A particle in a wavy disc with the harmonics 1, 3 and 6

A hard wall follows (1.5ρ cos t, ρ sin t), with ρ = 1 + 0.15 cos t + 0.05 cos 3t + 0.05 cos 6t. Bound the lowest eigenvalue λ of the continuum −∇² inside.

Bounds, including those on the sums u and v, are rounded outwards (lower ones down, upper ones up). Percentages come from the printed bounds.

The area is 1.520625π, so Faber–Krahn gives λ ≥ 3.803. In polar coordinates, these two sums solve −∇²ψ = k²ψ exactly, for k = 2.01 and 2.1:

u = J₀(2.01r) + 0.26 J₁(2.01r) cos θ + 0.65 J₂(2.01r) cos 2θ + 0.36 J₃(2.01r) cos 3θ − 0.77 J₄(2.01r) cos 4θ − 0.13 J₅(2.01r) cos 5θ + 12 J₆(2.01r) cos 6θ
v = J₀(2.1r) + 0.29 J₁(2.1r) cos θ + 0.56 J₂(2.1r) cos 2θ + 0.41 J₃(2.1r) cos 3θ − J₄(2.1r) cos 4θ + 0.05 J₅(2.1r) cos 5θ + 6.3 J₆(2.1r) cos 6θ

Along the part of the wall that symmetry doesn't repeat, with each term rounded to three decimals and left out if that gives zero:

t | r, θ | u on the wall | v on the wall
0° | 1.875, 0.0° | −0.402 + 0.007 + 0.270 + 0.150 − 0.189 − 0.014 + 0.442 = 0.264 | −0.401 − 0.012 + 0.212 + 0.175 − 0.272 + 0.006 + 0.287 = −0.005
15° | 1.737, 10.1° | −0.379 + 0.036 + 0.280 + 0.120 − 0.119 − 0.007 + 0.147 = 0.078 | −0.396 + 0.022 + 0.230 + 0.143 − 0.173 + 0.003 + 0.096 = −0.075
30° | 1.503, 21.1° | −0.267 + 0.080 + 0.235 + 0.051 − 0.010 + 0.002 − 0.084 = 0.007 | −0.308 + 0.075 + 0.202 + 0.062 − 0.015 − 0.001 − 0.056 = −0.041
45° | 1.365, 33.7° | −0.161 + 0.093 + 0.118 − 0.018 + 0.054 + 0.004 − 0.078 = 0.012 | −0.211 + 0.093 + 0.104 − 0.022 + 0.081 − 0.002 − 0.052 = −0.009
60° | 1.232, 49.1° | −0.036 + 0.086 − 0.041 − 0.064 + 0.053 + 0.001 + 0.020 = 0.019 | −0.090 + 0.090 − 0.037 − 0.080 + 0.079 + 0.013 = −0.025
75° | 1.045, 68.1° | 0.167 + 0.055 − 0.176 − 0.048 − 0.001 − 0.001 + 0.013 = 0.009 | 0.114 + 0.060 − 0.159 − 0.060 − 0.002 + 0.001 + 0.008 = −0.038
90° | 0.950, 90.0° | 0.276 − 0.216 − 0.022 − 0.011 = 0.027 | 0.227 − 0.197 − 0.034 − 0.007 = −0.011
105° | 1.037, 111.9° | 0.175 − 0.055 − 0.174 + 0.047 − 0.001 + 0.001 + 0.012 = 0.005 | 0.122 − 0.060 − 0.158 + 0.059 − 0.002 + 0.008 = −0.031
120° | 1.174, 130.9° | 0.023 − 0.090 − 0.039 + 0.058 + 0.045 − 0.001 + 0.015 = 0.011 | −0.031 − 0.096 − 0.035 + 0.073 + 0.068 + 0.010 = −0.011
135° | 1.185, 146.3° | 0.012 − 0.113 + 0.107 + 0.013 + 0.034 − 0.002 − 0.036 = 0.015 | −0.042 − 0.121 + 0.096 + 0.017 + 0.051 + 0.001 − 0.024 = −0.022
150° | 1.142, 158.9° | 0.059 − 0.131 + 0.199 − 0.029 − 0.004 − 0.019 = 0.075 | 0.004 − 0.141 + 0.179 − 0.037 − 0.006 − 0.012 = −0.013
165° | 1.207, 169.9° | −0.011 − 0.132 + 0.265 − 0.063 − 0.039 + 0.001 + 0.021 = 0.042 | −0.065 − 0.139 + 0.237 − 0.079 − 0.059 − 0.001 + 0.014 = −0.092
180° | 1.275, 180.0° | −0.079 − 0.125 + 0.295 − 0.082 − 0.062 + 0.003 + 0.058 = 0.008 | −0.132 − 0.130 + 0.262 − 0.102 − 0.092 − 0.001 + 0.039 = −0.156

A fine grid with a bound on the second derivative proves u ≥ 0.0039 and v ≤ −0.0037 on the whole wall. As v(0) = 1, a nodal domain of v lies inside, so λ ≤ 2.1² = 4.41. If u were negative somewhere inside, that nodal domain would have the level 2.01², and so by Faber–Krahn an area of at least 1.431π. For r ≤ 0.35, |Jₘ(x)| ≤ (x/2)ᵐ/m! gives u ≥ J₀(0.7035) − 0.135 > 0. The remaining area 1.398125π is too small. So u is positive, and by Barta λ ≥ 2.01² = 4.0401. Linear programs for the coefficients, which must leave a margin for the gaps in the grid, give:

highest order | lower | upper | gap/upper | time
0 | 1.64 | 6.41 | 74% | 0.2 s
1 | 2.25 | 6.41 | 65% | 0.3 s
2 | 3.60 | 4.64 | 22% | 0.3 s
4 | 3.80 | 4.53 | 16% | 0.4 s
7 | 4.12 | 4.28 | 3.7% | 0.8 s
11 | 4.166 | 4.234 | 1.6% | 1.3 s
17 | 4.177 | 4.223 | 1.1% | 1.8 s

The best lower bound, 4.177, beats Faber–Krahn by 9.8%.